Temple and Schur bounds for Cr₂Mn₂ as a centred triangle

Sites 1, 3 are Cr³⁺ (s = 3/2); sites 2, 4 are Mn²⁺ (s = 5/2). H = Σ J Sᵢ·Sⱼ over 6 bonds (model values, cm⁻¹):
J = 12 on 1–2, 1–4
J = 9 on 2–3
J = 7 on 3–4
J = 6 on 2–4
J = 4 on 1–3
Bound E(S), the lowest energy of total spin S, and find the ground state's spin.

Bounds are rounded outwards (lower ones down, upper ones up), and the squared elements w and the terms of Schur's sum are rounded up. Errors and differences come from the printed numbers.

With S(…) summing spins, H is H₀ = 6 S₂·S₄ + 12 S₁·S(2,4) + 7 S(1,2,4)·S₃ plus V = −3 S₁·S₃ + 2 S₂·S₃. If S(2,4) and S(1,2,4) have spins a and b, H₀ has Kambe's levels ε = −3 a(a+1) + 2.5 b(b+1) + 3.5 S(S+1) − 88.125. Piece by piece,
  −3 S₁·S₃ ≥ −3×(3/2)×(3/2) = −6.75
  2 S₂·S₃ ≥ −2×(3/2)×(5/2 + 1) = −10.5
So V ≥ −6.75 − 10.5 = −17.25.

By Weyl, a sector's nth level is at least its nth ε − 17.25; ρ is this bound for n = 2. Its first Kambe state has ⟨H⟩ = η ≥ E, where each bond of V adds J × projection factors × the dot product of the groups it joins. V's squared elements w to other states follow from 6j symbols, and only nonzero ones are listed. Temple gives E ≥ η − Σw/(ρ − η) if η < ρ. The Schur complement gives E ≥ L if L < ρ and Σ w/(ε − 17.25 − L) ≤ η − L.

S = 1, 10 multiplets: (a, b) = (4, 5/2) at ε = −119.25, (3, 3/2) at −107.75, (2, 1/2) at −97.25, (3, 5/2) at −95.25, …
  η = −119.25 − 3×(−3/7)×(−21/4) + 2×(5/7)×(−21/4) = −133.5, and ρ = −125.
  To (3, 3/2) at −107.75: w = 2²×12/7 < 6.858
  To (3, 5/2) at −95.25: w = 2²×27/28 < 3.858
  Temple: E ≥ −133.5 − 10.716/8.5 ≥ −134.761.
  Schur: L = −134.406 works, as 6.858/9.406 + 3.858/21.906 ≤ 0.7292 + 0.1762 = 0.9054 ≤ 0.906.

S = 2, 14 multiplets: (a, b) = (5, 7/2) at ε = −117.75, (4, 5/2) at −105.25, (3, 3/2) at −93.75, (4, 7/2) at −87.75, …
  η = −117.75 − 3×(−1/3)×(−27/4) + 2×(2/3)×(−27/4) = −133.5, and ρ = −122.5.
  To (4, 5/2) at −105.25: w = 2²×55/42 < 5.239
  To (4, 7/2) at −87.75: w = 2²×33/112 < 1.179
  Temple: E ≥ −133.5 − 6.418/11 ≥ −134.084.
  Schur: L = −133.997 works, as 5.239/11.497 + 1.179/28.997 ≤ 0.4557 + 0.0407 = 0.4964 ≤ 0.497.

Diagonalization certifies −133.96499 ≤ E(1) ≤ −133.96498. Errors from that upper end, relative to η − E ≈ −133.5 + 133.96498 = 0.46498, with Schur and Ritz keeping the lowest Kambe states exactly:
  Weyl: ≥ −136.5 (545%)
  Temple: ≥ −134.761 (171%)
  1 state: ≥ −134.406 (95%), ≤ −133.5 (100%)
  2 states: ≥ −133.999 (7.3%), ≤ −133.907 (12%)
  3 states: ≥ −133.992 (5.8%), ≤ −133.918 (10%)
  5 states: ≥ −133.96514 (0.034%), ≤ −133.96479 (0.041%)
Second-order perturbation theory, −133.5 − 6.858/11.5 − 3.858/24 ≈ −134.257, is too low by 63% of η − E.

For other spins Weyl gives E(0) ≥ −132 from (3, 3/2), E(3) ≥ −114 from (5, 7/2), E(4) ≥ −86 from (5, 7/2), and no less for the rest. That leaves S = 1 and 2 open. With every sector diagonalized, E(1) ≤ −133.96498 and any other spin has E ≥ −133.7772, so 1 is lowest, by at least 0.18778 cm⁻¹.